Barta's bound for the XY model on a polyhedron of 14 triangles and 6 pentagons

For 18 spins 1/2, H = Σ (−SᵢˣSⱼˣ − SᵢʸSⱼʸ) over 36 bonds: the path 1–2–…–18, 1–5, 1–9, 2–4, 2–5, 3–8, 4–6, 7–9, 7–10, 7–12, 8–11, 8–12, 9–11, 10–12, 10–15, 11–17, 13–18, 14–16, 14–18, 16–18. Bound the lowest energy E with total Sᶻ = 0, and the step from E to the lowest energy with Sᶻ = 1.

Bounds are rounded outwards (lower ones down, upper ones up) unless marked “about”, and the stars' minima are rounded down. Errors and the step's range come from the printed bounds.

Every exchange element is −1/2, though the graph has odd loops, so E ≥ min Hψ/ψ for any ψ > 0 on the 48,620 configurations with 9 spins down. If a counts antiparallel bonds, ψ = 1 has Hψ/ψ = −0.5a. As a is at most 26 and averages 36×2×9×9/(18×17) = 324/17, −13 ≤ E ≤ −9.529.

Take ψ = tᵃ with t = 1.11. Exchanging an antiparallel bond's spins adds −½t^(the change in a) to the diagonal energy. The worst configuration at each a:
a | configurations | down spins of the worst | Hψ/ψ
26 | 84 | {1,4,6,8,10,11,13,14,16} | −½(4 + 6t⁻¹ + 8t⁻² + 2t⁻³ + 6t⁻⁴) ≥ −10.657
25 | 444 | {3,4,5,7,9,11,13,14,16} | −½(t + 5 + 6t⁻¹ + 9t⁻² + t⁻³ + 3t⁻⁴) ≥ −10.764
24 | 1358 | {1,2,3,6,10,11,12,14,16} | −½(14 + 4t⁻¹ + 2t⁻² + 4t⁻³) ≥ −11.076
23 | 2748 | {2,4,6,8,9,11,13,14,16} | −½(2t² + t + 10 + 6t⁻¹ + 3t⁻² + t⁻³) ≥ −11.073
22 | 4506 | {1,4,6,8,9,11,13,14,16} | −½(t⁴ + 2t² + 2t + 9 + 6t⁻¹ + 2t⁻²) ≥ −11.116
21 | 6100 | {1,3,6,8,9,11,13,14,16} | −½(t⁴ + 4t² + 5t + 4 + 5t⁻¹ + 2t⁻²) ≥ −11.063
20 | 7236 | {2,4,5,9,10,11,13,15,17} | −½(2t⁴ + 4t² + 8t + 4t⁻¹ + 2t⁻²) ≥ −11.036
19 | 6744 | {1,3,6,7,8,9,13,14,16} | −½(4t⁴ + 2t² + 8t + 2 + 2t⁻¹ + t⁻²) ≥ −11.015
18 | 6464 | {2,4,5,10,11,12,13,15,17} | −½(6t⁴ + 12t) ≥ −11.215
17 | 4944 | {2,4,5,10…15} | −½(4t⁴ + 2t³ + 5t² + 6t) ≥ −10.815
16 | 3048 | {2,3,4,10…15} | −½(3t⁴ + 4t³ + 8t² + 1) ≥ −10.441
15 | 2292 | {1,5,6,7,9,10,13,14,15} | −½(4t⁴ + 3t³ + 6t² + t + 1) ≥ −9.839
14 | 1068 | {4,5,6,7,10,12,13,14,15} | −½(6t⁴ + 4t³ + 4t²) ≥ −9.754
13 | 720 | {1,2,5,7,9…13} | −½(t⁶ + t⁴ + 3t³ + 5t² + t + 2) ≥ −8.381
12 | 456 | {1,2,3,7,8,9,10,12,13} | −½(t⁶ + t⁴ + 4t³ + 5t² + 1) ≥ −8.010
11 | 156 | {2,3,4,6,7,8,10,11,12} | −½(t⁶ + 2t⁴ + t³ + 3t² + t + 3) ≥ −7.041
10 | 180 | {2…8,12,13} | −½(6t⁴ + 4t³) ≥ −7.290
9 | 52 | {2,3,4,7…12} | −½(3t⁶ + 2t⁴ + 2t² + 2t) ≥ −6.666
8 | 18 | {1,2,3,7…12} | −½(4t⁶ + 2t³ + 2t²) ≥ −6.341
6 | 2 | {1…9} | −½(6t⁴) ≥ −4.555
So E ≥ −11.215. Raising t worsens the row a = 18, and lowering it a = 24. Numerically, those values of a hold 5.7% and 9.9% of the true state's weight.

For comparison, a star of d bonds with Sᶻ = m has its lowest level at −Δ/4 − ½√((d+1)²/4 + (Δ² − 1)m²) if |m| ≤ (d − 1)/2, where Δ = 0 is the zz coupling. Its polarized states, at Δd/4, lie higher. H is half the sum of the stars of 3, 4 and 5 bonds around every site, with the minima −4/4, −½√(2.5² − 1×0.5²) and −6/4, so E ≥ ½(−6×1 − 6×1.225 − 6×1.5) = −11.175.

The eigenvector certifies −10.24127 ≤ E ≤ −10.24126. Barta's and Rayleigh's bounds, each optimized, with parameters counted after symmetry and errors relative to that upper end:
  tᵃ (1 parameter, 0.1 s): −11.110 (8.5%) and −10.090 (1.5%)
  a factor per bond (5 parameters, 0.2 s): −10.944 (6.9%) and −10.123 (1.2%)
  + pairs at distance 2 (11 parameters, 0.4 s): −10.446 (2.0%) and −10.231 (0.10%)
  + all pairs (18 parameters, 0.7 s): −10.398 (1.5%) and −10.2397 (0.015%)
Rayleigh's best t is about 1.168, and at its unrounded value Barta's bound is about −12.6.

With 8 spins down, such functions give [−10.283, −10.112]. So by them alone the step lies between −10.283 + 10.2397 = −0.0433 and −10.112 + 10.398 = 0.286, which doesn't even show its sign. That sector's eigenvector certifies [−10.11381, −10.11380], and the two eigenvectors narrow the difference to [0.12745, 0.12747].